A Landau-level droplet of four spin-polarized fermions at L = 19 with second-level Coulomb repulsion: bounds from smaller clusters

Four spin-polarized fermions in the plane are restricted to one Landau level, with orbitals of angular momentum 0, 1, 2, … and total angular momentum L = 19, which leaves 39 states. A pair of relative angular momentum m (odd) has the energy V_m = [(2m − 1)!!/(2m)!!] (8m − 3)(8m − 11)/[16(2m − 1)(2m − 3)], which is 1/r in the n = 1 level, scaled. Bound the least interaction energy E.

Bounds are rounded outwards (lower ones down, upper ones up), the certificate's constant down, and the first term of each S(x) up. Gaps come from the printed numbers.

The energy is Σ V_m n_m, where n_m ≥ 0 is the mean number of pairs with that m, so conditions on the n_m bound it from below. The m of the 6 pairs sum to 4/2 times the part of L that isn't in the centre of mass, so Σ m n_m ≤ 4·19/2 = 38, a mean m ≤ 19/3. The optimum, on the convex hull of V_m, is n₅ = 2 and n₇ = 4, with V₅ = 1073/4096 and V₇ ≈ 0.2184, so E ≥ 2·(1073/4096) + 4·0.2184 → 1.39.

The guiding-centre structure factor at wave number √x is a mean square. Averaged over directions, that says S(x) = 2 exp(x/2) + Σ n_m L_m(x) ≥ 0, with Laguerre's L_m. With the first term rounded up, that optimum has S(0.5) ≈ 2.57 + 2·(−0.446) + 4·(−0.518) ≈ −0.4. Imposing it at 19 points up to x = 5 gives 1.44, at n₁ ≈ 0.0535, n₅ ≈ 4.13, n₉ ≈ 1.34 and n₁₁ ≈ 0.476 (rounded afterwards). The rounded certificate is V_m ≥ 0.4323 − 0.0212 m + 0.0553 L_m(0.5) + 0.0748 L_m(0.6) for m = 1, 3, …, 19, so E ≥ 6·0.4323 − 0.0212·38 − 0.0553·2.57 − 0.0748·2.7 ≥ 1.44.

Clusters give another bound. Let e_k(M) be the least energy of k particles with angular momentum M. Any k of the four have the same energy per pair as the whole, and a mean internal M ≤ 19(k − 1)/3, so the lower convex hull of e_k over all M ≤ 19 bounds that energy. Only M near the mean are listed, but the hull also takes in the others, bounded by diagonalization or by the hull for k − 1.
k = 3, mean M ≤ 38/3: for M = 8 to 17, e₃ ≥ 0.9849, 0.8801, 0.8801, 0.8495, 0.7437, 0.7437, 0.7316, 0.6518, 0.6518, 0.6419. The hull rests on M = 12 and 15, so E ≥ (6/3)·[(7/9)·0.7437 + (2/9)·0.6518] ≥ 1.44.

From above, the best single configuration, in the orbitals 1, 5, 6, 7, has n₁, n₃, …, n₁₅ ≈ 1.37, 0.59, 1.51, 0.82, 0.51, 0.77, 0.42, 0 and, from all its unrounded n_m, E ≤ 1.73. Diagonalization gives 0.26, 1.32, 1.91, 1.07, 0.75, 0.49, 0.18, 0.02 and E ≤ 1.59, with one unit of L in the centre of mass.
bound | largest matrix | E ≥ | gap/1.59 | time
pairs | 1 | 1.39 | 13% | –
pairs and S(x) | 1 | 1.44 | 9.4% | 2 ms
k = 3 | 24 | 1.44 | 9.4% | 20 ms

For L = 16 to 21, the best of these methods, rerun at each L, put E in [1.60, 1.73], [1.54, 1.68], [1.49, 1.59], [1.44, 1.59], [1.40, 1.55], [1.37, 1.52].